The low levels of HeH₂³⁺ as a bent triatomic

Nuclei 1–3, of charges 2, 1, 1, are fixed in the xy plane with R₁₂ = 2.5, R₂₃ = 2.5 and an angle of 90° at 2, which the x axis bisects. An electron in ℝ³, at distances r₁, r₂, r₃ from them, has H = −½Δ − 2/r₁ − 1/r₂ − 1/r₃ in atomic units. Which levels lie below −0.8712, and in what order?

Bounds are rounded outwards (lower ones down, upper ones up). Gaps come from the printed bounds.

The point group is Cs, and no two sites are equivalent. Its 2 symmetry sectors are named here by a function that belongs to each, about the centroid, (s) being the invariant one. The second level of (s) is called 2(s). One s orbital on each of the 3 sites spans 3×(s), and the 9 p orbitals span 6×(s) and 3×(z).

The table gives the distances Rᵢⱼ and, from their unrounded values, the potential of the other charges Zⱼ and ⟨H⟩ (rounded up) in each nucleus's own 1s orbital.
site | to 1 | to 2 | to 3 | Σ Zⱼ/Rᵢⱼ | 1s energy
1 | 0 | 2.5 | 3.54 | 0.683 | −2.68
2 | 2.5 | 0 | 2.5 | 1.20 | −1.67
3 | 3.54 | 2.5 | 0 | 0.966 | −1.45

By Birman–Schwinger, the levels below −(1.32)²/2 are as many as the eigenvalues above 1.32 of Σ ZᵢPᵢₙ/n, where Zᵢ is site i's charge and Pᵢₙ projects on its shell n of Sturmians (hydrogen orbitals with exponent 1.32) in the inner product of −½Δ + 0.8712. Past shell N, replacing 1/n by 0 can only lower that count, and by 1/(N+1) only raise it. The larger count is finite once 4/(N+1) < 1.32, from N = 3 on. Interval arithmetic gives these numbers of levels in each sector, and of states in all:
N | (s) | (z) | states | time
2 | ≥2 | ≥0 | ≥2 | 4 ms
3 | 3–7 | 1–2 | 4–9 | 9 ms
4 | 4–6 | 1 | 5–7 | 10 ms
6 | 6 | 1 | 7 | 30 ms
So exactly 7 states, not counting spin, lie below −0.8712.

Moving the exponent from 1.32 until a count changes encloses each level E.
level | N=4 (90 ms) | N=8 (0.4 s) | N=12 (4.1 s) | functions | last gap/(−E)
1(s) | [−2.95, −2.36] | [−2.75, −2.62] | [−2.711, −2.664] | 1092 | 2%
2(s) | [−1.77, −1.60] | [−1.717, −1.692] | [−1.7108, −1.7018] | 1092 | 0.5%
3(s) | [−1.43, −1.24] | [−1.365, −1.342] | [−1.3582, −1.3502] | 1092 | 0.6%
4(s) | [−1.14, −0.89] | [−1.071, −1.046] | [−1.0639, −1.0564] | 1092 | 0.7%
5(s) | [−1.08, −0.85] | [−0.993, −0.949] | [−0.980, −0.962] | 1092 | 2%
6(s) | [−1.01, −0.76] | [−0.943, −0.921] | [−0.9382, −0.9318] | 1092 | 0.7%
1(z) | [−1.167, −1.084] | [−1.1450, −1.1385] | [−1.1437, −1.1420] | 858 | 0.1%
Of 6 pairs of levels in different sectors, these columns order 5, 6 and 6. N = 12 proves 1(s) < 2(s) < 3(s) < 1(z) < 4(s) < 5(s) < 6(s). For the ground level, the first table's −2.68 is a better ceiling.

The first excitation, to 2(s), costs between 0.969 and 1.01.

With all lengths times 0.5, N = 12 gives 1(s) in [−3.472, −3.460], 2(s) in [−2.2242, −2.2154], 3(s) in [−1.6866, −1.6843], 1(z) in [−1.50034, −1.49991], 4(s) in [−1.2471, −1.2434], 5(s) in [−1.0125, −1.0066] and 6(s) in [−0.9373, −0.9346]. So these levels have the same order at both sizes.